Two qubits with antisymmetric exchange, and two modes with transverse coupling

With Pauli matrices X, Y, Z and untruncated oscillators a and b, in units of a's quantum,
H = 1.5Z₁ + 3Z₂ − 0.25(X₁Z₂ − Z₁X₂) + a†a + b†b + 0.4(X₁ − X₂)(a + a†) + 0.4X₁(b + b†).
Bound the ground energy E from below, by sums of squares and by constraints on the ground state's moments.

Bounds are rounded outwards (lower ones down, upper ones up). Gaps and percentages come from the printed numbers, unless stated otherwise.

H is real. A Ritz state with up to 8 quanta gives E ≤ −4.65532879, which is S ≈ 0.124 below the uncoupled level at −4.531. Dropping the squares A†A with A = 0.4(X₁ − X₂) + a and A†A with A = 0.4X₁ + b leaves −0.48 + 1.5Z₁ + 3Z₂ + 0.32X₁X₂ − 0.25(X₁Z₂ − Z₁X₂), so E ≥ −5.0224, a gap of 3.0 S.

Any other squares A†A may be dropped too, if what remains acts on the qubits alone. Letting A combine a, a†, b, b† and qubit operators of the same symmetry gives −4.6594, closing 99% of that gap. Further terms in A, the best pair first, with the runners-up in brackets:
Z₁b and Z₁b†: −4.6573, 99% closed (in their place, the pair with Z₁a would reach about −4.6574 and that with Z₁Z₂a −4.6575).

Pruned and rounded, such a certificate is H = R + Σ Qᵢⱼvᵢ†vⱼ, with Q positive semidefinite and given by its lower triangle:
v = (X₁, iY₁, Z₁, X₂, iY₂, a, a†, b, b†),
Q = [0.799; −0.738, 0.712; −0.11, 0.125, 0.044; −0.035, 0.031, 0.113, 1.361; 0.014, −0.018, −0.115, −1.334, 1.314; 0.265, −0.141, 0.045, −0.231, 0.167, 0.947; 0.135, −0.141, −0.045, −0.169, 0.167, 0, 0.053; 0.261, −0.141, 0.029, 0.001, 0, −0.03, 0, 0.969; 0.139, −0.141, −0.029, −0.001, 0, 0, 0.03, 0, 0.031].
Expanding reproduces H's terms with oscillators, for example:
X₁a: 0.265 + 0.135 = 0.4
X₂a: −0.231 − 0.169 = −0.4
X₁b: 0.261 + 0.139 = 0.4
a†a: 0.947 + 0.053 = 1
b†b: 0.969 + 0.031 = 1
iY₁a: 0.141 − 0.141 = 0
Z₁a: 0.045 − 0.045 = 0
iY₂a: −0.167 + 0.167 = 0
iY₁b: 0.141 − 0.141 = 0
Z₁b: 0.029 − 0.029 = 0
What remains is R = −4.314 − 0.25X₁ + 0.024Z₁ + 0.332Z₂ + 0.07X₁X₂ − 0.25X₁Z₂ + 0.036Y₁Y₂ + 0.024Z₁X₂, whose lowest eigenvalue gives E ≥ −4.673. This short version closes 95% of the first gap.

Allowing every A that is linear in the oscillators is the same as minimizing ⟨H⟩ over moments of degree 2 with all ⟨A†A⟩ ≥ 0, and gives −4.655349. An eigenstate also has ⟨[H, O]⟩ = 0, which that optimum violates. Of the most violated cases, these four gain most, with shares from unrounded bounds:
[H, X₁X₂b²] = −0.8X₂b + 0.5i(Y₁b² − Y₂b²) − 2X₁X₂b² + 6iX₁Y₂b² + 3iY₁X₂b² has the mean −0.0088. Imposed alone, it closes 14% of what is left.
[H, X₂b²] = −0.8X₁X₂b − 2X₂b² + 6iY₂b² − 0.5iX₁Y₂b² has the mean −0.0022. Imposed alone, it closes 1.6% of what is left.
[H, X₁X₂b†a] = 0.4(X₂a + X₁b† − X₂b†) + 0.5i(Y₁b†a − Y₂b†a) + 6iX₁Y₂b†a + 3iY₁X₂b†a has the mean 3.8e-4. Imposed alone, it closes 1.5% of what is left.
[H, X₁b²] = −0.8b − 2X₁b² + 3iY₁b² + 0.5iY₁X₂b² has the mean −0.0017. Imposed alone, it closes 1.4% of what is left.
A ground state has ⟨O†[H, O]⟩ ≥ 0 as well, since O cannot lower its energy. The cases that limit the fourth moments are
O = a²: ⟨0.8(X₁a†²a − X₂a†²a) + 2a†²a²⟩ ≤ 0.
O = ab: ⟨0.4(X₁a†b†a + X₁a†b†b − X₂a†b†b) + 2a†b†ab⟩ ≤ 0.
O = b²: ⟨0.8X₁b†²b + 2b†²b²⟩ ≤ 0.

In the table O runs over the products whose commutator fits the degree, and ⟨Oᵢ†[H, Oⱼ]⟩ is a positive matrix.
constraints | moments | lower bound | gap/S | time
degree 2: squares | 125 | −4.655349 | 1.6e-4 | 20 ms
and [H, O] | 125 | −4.6553357 | 5.6e-5 | 20 ms
and O†[H, O] | 125 | −4.6553355 | 5.4e-5 | 70 ms
degree 4: squares alone | 571 | −4.655349 | 1.6e-4 | 0.4 s
and O†[H, O] for O = a², ab, b² | 571 | −4.65532899 | 1.6e-6 | 0.7 s
and [H, O] | 571 | −4.65532888 | 7.3e-7 | 0.9 s
and O†[H, O] | 571 | −4.65532882* | 2.4e-7 | 3 s
*Proved, but the solver was too inaccurate to tell whether these constraints give more.
Squares of degree 4 alone gain nothing, as their quartic terms cannot cancel. The solver's residuals are bounded with the ground state's ‖aᵏψ‖ ≤ 0.8ᵏ and ‖bᵏψ‖ ≤ 0.4ᵏ, which follow from taking those powers for O. Maximizing ⟨H⟩ under the last row's constraints gives E ≤ −4.6553287 with no trial state.

With ⟨H⟩ held below the Ritz bound, the sixth row encloses these moments of the equal mixture of ground states:
moment | first row's optimum (uncertified) | proved
⟨Z₁⟩ | −0.929 | [−0.9293, −0.9292]
⟨Z₂⟩ | −0.987 | [−0.9869, −0.9868]
⟨X₁Z₂⟩ | 0.236 | [0.2359, 0.2360]
⟨Z₁X₂⟩ | −0.104 | [−0.1040, −0.1039]
⟨X₁a⟩ | −0.143 | [−0.1426, −0.1425]
⟨X₂a⟩ | 0.078 | [0.0782, 0.0783]
⟨X₁b⟩ | −0.127 | [−0.1271, −0.1270]
⟨a²⟩ | 0.088 | [0.0882, 0.0883]
⟨a†a⟩ | 0.040 | [0.0396, 0.0397]